How a Zeeman field on C4 polarizes the rest of 2-fluorothiophene

2-Fluorothiophene, C₄H₃FS, is the planar ring S–C(F)–CH–CH–CH, numbered 1 to 5 in that order, with F6 on C2. The ring atoms lie on a circle in the yz plane, with z pointing from its centre to S1 and numbers increasing from +z towards +y, and outside bonds are radial. It has S1–C2 = 1.73, C2–C3 = 1.38, C3–C4 = 1.42, C4–C5 = 1.38, C5–S1 = 1.72, C2–F6 = 1.32 and C–H = 1.09 Å. Ĥ is the Coulomb Hamiltonian of 8 π electrons (44 more are frozen) in 6 orbitals: π₁² π₂² π₃² π₄² of Hartree–Fock (RHF) in cc-pVDZ, and the 2 virtual π combinations closest to the STO-3G space. Its rounded integrals define a finite-basis problem, not the continuum one. Energies are in Eh, with totals counted from E(RHF) = −650.146 Eh. The Fock levels are π₁ −0.720 (85% on F6), π₂ −0.527 (32% on S1), π₃ −0.355 (53% on S1), π₄ −0.330 (37% on C5), π₅ 0.206 (33% on C2) and π₆ 0.345 (37% on C4). Percentages are uncertified weights of orbitals on atoms and, below, of vectors in excitations i → a of the RHF determinant (only the largest are listed).

ψ is the lowest of 105 ¹A′ states (in Cs), with energy E₀. Let O_b be the π spin S_z on atom b, in Löwdin-orthogonalized projections of the valence STO-3G functions. Adding −εO_a to Ĥ, where a is C4, changes ⟨O_b⟩ by εR_b to first order. Bound R_b, first when b is C2. Bounds are rounded outwards. Widths are taken from the printed bounds; other table entries, intermediate steps and diagnostics use unrounded values.

As an exception, the self-response's ratio to the uncoupled one comes from the printed numbers. Its range is rounded outwards.

R_b = 2⟨f|K⁻¹|g⟩, where K = Ĥ − E₀, and f and g are O_aψ and O_bψ, both triplets. An untimed diagonalization, then verified, supplies ψ and the gap in K ⪰ Δ for each symmetry in which f has a part:
symmetry | states | lowest state | Δ | f consists of | ‖f‖ | ‖g‖ | ⟨f, g⟩
³A′ | 105 | 86% π₄ → π₅ | 0.184 | 30% π₃ → π₆ and 23% π₂ → π₆ | 0.3984 | 0.3975 | 0.0137

For any x and y, with residuals r = f − Kx and s = g − Ky, J = ⟨f, y⟩ + ⟨x, s⟩ is off by ⟨r|K⁻¹|s⟩. As ‖2K⁻¹ − 1/Δ‖ ≤ 1/Δ, R_b lies in 2J + (⟨r, s⟩ ± ‖r‖‖s‖)/Δ (Barnsley–Robinson). With x = y = 0 this is (0.01368 ± 0.3984×0.3975)/0.184 ≈ [−0.79, 0.94]. Taking x = f/ω, with f's mean excitation energy ω = 0.292, and y likewise, gives 0.1917 + (0.009996 ± 0.1533×0.2261)/0.184 ≈ [0.05, 0.44]. Later rows make J stationary in larger spaces: the span of O_cψ over all atoms c, or excitations of the determinant. Widths are relative to the uncertified R_b = 0.278.
x and y | dimension | ms | 2J | centre shift | ± | R_b | relative width | R_a
x = y = 0 | 0 | 0.6 | 0 | 0.074 | 0.861 | [−0.79, 0.94] | 622% | [0.00, 1.73]
x ∝ f, y ∝ g | 1 | 0.6 | 0.192 | 0.054 | 0.188 | [0.05, 0.44] | 140% | [1.08, 1.35]
span of all O_cψ | 5 | 1 | 0.234 | 0.062 | 0.094 | [0.20, 0.40] | 72% | [1.15, 1.34]
singles | 8 | 0.8 | 0.245 | 0.128 | 0.456 | [−0.09, 0.83] | 331% | [1.01, 1.90]
up to doubles | 42 | 0.8 | 0.203 | 0.178 | 0.375 | [0.00, 0.76] | 273% | [1.06, 1.83]
up to triples | 90 | 0.9 | 0.2775 | 0.00147 | 0.00302 | [0.2759, 0.2820] | 2.2% | [1.2104, 1.2139]

The 5 vectors made from the correlated ψ give an interval 3.8 times narrower than the 42 excitations of the determinant.

For all atoms, beside the uncertified sum over uncoupled RHF orbitals:
b | bonds from C4 | ⟨f, g⟩ | uncoupled | x ∝ f, y ∝ g | span of all O_cψ | up to triples | first of all the trial spaces to fix the sign
C4 | 0 | 0.1587 | 0.356 | [1.08, 1.35] | [1.15, 1.34] | [1.2104, 1.2139] | x ∝ f, y ∝ g
C3 | 1 | −0.0464 | −0.072 | [−0.47, −0.20] | [−0.45, −0.26] | [−0.3371, −0.3330] | x ∝ f, y ∝ g
C5 | 1 | −0.1185 | −0.248 | [−1.19, −0.92] | [−1.20, −0.99] | [−1.0684, −1.0625] | x ∝ f, y ∝ g
S1 | 2 | −0.0085 | −0.042 | [−0.158, −0.057] | [−0.154, −0.077] | [−0.1127, −0.1105] | x ∝ f, y ∝ g
C2 | 2 | 0.0137 | 0.005 | [0.05, 0.44] | [0.20, 0.40] | [0.2759, 0.2820] | x ∝ f, y ∝ g
F6 | 3 | 0.0010 | 0.0005 | [−0.003, 0.033] | [0.013, 0.031] | [0.0201, 0.0218] | span of all O_cψ

Alternation of the sign with the number of bonds provably fails at S1 and F6. By the best bounds on R_a, the self-response is 3.40 to 3.41 times the uncoupled one.